Casimir bounds for Ni₁₅ as a ring of 15

All 15 sites are Ni²⁺ (s = 1). H = Σ J Sᵢ·Sⱼ over 15 bonds (model values, cm⁻¹):
J = 20 on 1–2, 1–15, 4–5, 6–7, 7–8, 9–10, 12–13, 13–14
J = 12 on 2–3, 3–4, 5–6, 8–9, 10–11, 11–12, 14–15
Bound E₀, the lowest of its 1.4×10⁷ energies, by splitting H into solvable pieces.

Bounds are rounded outwards (lower ones down, upper ones up). Gaps, the slack and its shares come from the printed numbers.

If H is a sum of pieces, E₀ is at least the sum of their lowest eigenvalues. S(A) sums the spins on the sites A, so S(A)² = Σ s(s+1) + 2Σ Sᵢ·Sⱼ. Two such spins of sizes a and b, coupled to c (written a ⊗ b → c), have S(A)·S(B) = [c(c+1) − a(a+1) − b(b+1)]/2. Images are under (1 13)(2 12)(3 11)(4 10)(5 9)(6 8)(14 15).

Minimizing each bond, E₀ ≥ −8×20×1×(1 + 1) − 7×12×1×(1 + 1) = −488. That would need S₁·S(2,15) = −2×2 = −4, below its minimum −3.

A star is a site with some of its neighbours. A linear program shares the couplings among stars:
  14 S₁·S(2,15) ≥ −14×1×(2 + 1) = −42; likewise S₁₃·S(12,14)
  6 S₂·S(1,3) ≥ −6×1×(2 + 1) = −18; likewise S₁₂·S(11,13)
  4 S₃·S(2,4) ≥ −4×1×(2 + 1) = −12; likewise S₁₁·S(10,12)
  8 S₄·S(3,5) ≥ −8×1×(2 + 1) = −24; likewise S₁₀·S(9,11)
  12 S₅·S(4,6) ≥ −12×1×(2 + 1) = −36; likewise S₉·S(8,10)
  20 S₇·S(6,8) ≥ −20×1×(2 + 1) = −60
  6 S₁₄·S(13,15) ≥ −6×1×(2 + 1) = −18; likewise S₁₅·S(1,14)
  2 S₂·S₃ ≥ −2×1×(1 + 1) = −4; likewise S₁₁·S₁₂
Pairs in several pieces get their full J: 14 + 6 = 20 on 1–2, 1–15; 6 + 4 + 2 = 12 on 2–3; 8 + 4 = 12 on 3–4; 12 + 8 = 20 on 4–5; 2×6 = 12 on 14–15 (and pairs equivalent by symmetry). So E₀ ≥ −2×42 − 2×18 − 2×12 − 2×24 − 2×36 − 60 − 2×18 − 2×4 = −368.

Any state's mean energy bounds E₀ from above. A collinear state with 2, 4, 6, 8, 10, 13, 15 down frustrates 11–12 and gives −8×20 − 6×12 + 12 = −220. In a coupled state Sᵢ acts as gᵢS(A) (projection theorem), with g = 1 at first. Joining A to B adds the energy K times the product S(A)·S(B), where K = Σ J gᵢgⱼ over the bonds between them:
  Align S(2,15) to 2: g = 1/2.
  Align S(6,8) to 2: g = 1/2.
  Align S(9,11) to 2: g = 1/2.
  Align S(12,14) to 2: g = 1/2.
  S(12,14) with S₁₃, 2 ⊗ 1 → 1: product (2 − 6 − 2)/2 = −3, K = 2×20×(1/2) = 20, energy −60; g scales by (6 − 3)/2 = 3/2 and −1/2.
  S₁ with S(2,15), 1 ⊗ 2 → 1: product (2 − 2 − 6)/2 = −3, K = 2×20×(1/2) = 20, energy −60; g scales by (2 − 3)/2 = −1/2 and 3/2.
  S(6,8) with S₇, 2 ⊗ 1 → 1: product (2 − 6 − 2)/2 = −3, K = 2×20×(1/2) = 20, energy −60; g scales by (6 − 3)/2 = 3/2 and −1/2.
  S₄ with S(6,7,8), 1 ⊗ 1 → 2: product (6 − 2 − 2)/2 = 1, K = 0, energy 0; g scales by 1/2 and 1/2.
  S(4,6,7,8) with S₅, 2 ⊗ 1 → 1: product (2 − 6 − 2)/2 = −3, K = 20×(1/2) + 12×(3/8) = 14.5, energy −43.5; g scales by (6 − 3)/2 = 3/2 and −1/2.
  S(1,2,15) with S(4…8), 1 ⊗ 1 → 2: product (6 − 2 − 2)/2 = 1, K = 0, energy 0; g scales by 1/2 and 1/2.
  S(1,2,4…8,15) with S₃, 2 ⊗ 1 → 1: product (2 − 6 − 2)/2 = −3, K = 2×12×(3/8) = 9, energy −27; g scales by (6 − 3)/2 = 3/2 and −1/2.
  S(9,11) with S₁₀, 2 ⊗ 1 → 1: product (2 − 6 − 2)/2 = −3, K = 20×(1/2) + 12×(1/2) = 16, energy −48; g scales by (6 − 3)/2 = 3/2 and −1/2.
  S(1…8,15) with S(9,10,11), 1 ⊗ 1 → 1: product (2 − 2 − 2)/2 = −1, K = 12×(27/64)×(3/4) = 243/64, energy −243/64; g scales by 1/2 and 1/2.
  S(1…11,15) with S(12,13,14), 1 ⊗ 1 → 0: product (0 − 2 − 2)/2 = −2, K = 12×(3/8)×(3/4) + 12×(9/32)×(3/4) = 189/32, energy −11.8125.
So E₀ ≤ −3×60 − 43.5 − 27 − 48 − 243/64 − 11.8125 = −20103/64, with S = 0.

method | certified E₀ | relative gap to −343.73
15 bonds | ≥ −488.00 | 42%
+ 15 stars | ≥ −368.00 | 7.1%
+ mixtures of S(A)², S(B)², S(A)·S(B) on pairs, ≤ 6 connected sites, stars or bicliques (0.2 s) | ≥ −368.00 | 7.1%
SDP, ⟨O†O⟩ ≥ 0 for O linear in the spins (56 moments, <0.1 s) | ≥ −478.01 | 39%
SDP, O quadratic (2877 moments, 11 s) | ≥ −347.14 | 0.99%
collinear | ≤ −220.00 | 36%
coupled | ≤ −314.10 | 8.6%
matrix-product state (80 multiplets kept, S = 0, 1 s) | ≤ −343.73 | 0

Uncertified ⟨Sᵢ·Sⱼ⟩, averaged over images, in the matrix-product state (coupled state in brackets): −1.435 (−1.500) on 1–2, −1.444 (−1.500) on 1–15, −1.352 (−0.844) on 2–3, −1.312 (−1.313) on 3–4, −1.533 (−1.500) on 4–5, −1.254 (−0.721) on 5–6, −1.444 (−1.500) on 6–7, −1.290 (−0.422) on 14–15. The last split's slack, −343.73 + 368 = 24.27, divides among its pieces by how far their means in that state (from unrounded correlations) exceed their minima:
piece | mean | minimum | share with images
12 S₅·S(4,6) | −33.45 | −36 | 21%
14 S₁·S(2,15) | −40.3 | −42 | 14%
6 S₁₄·S(13,15) | −16.4 | −18 | 13%
4 S₃·S(2,4) | −10.66 | −12 | 11%
6 S₂·S(1,3) | −16.7 | −18 | 11%
2 S₂·S₃ | −2.7 | −4 | 11%
8 S₄·S(3,5) | −22.76 | −24 | 10%
20 S₇·S(6,8) | −57.8 | −60 | 9%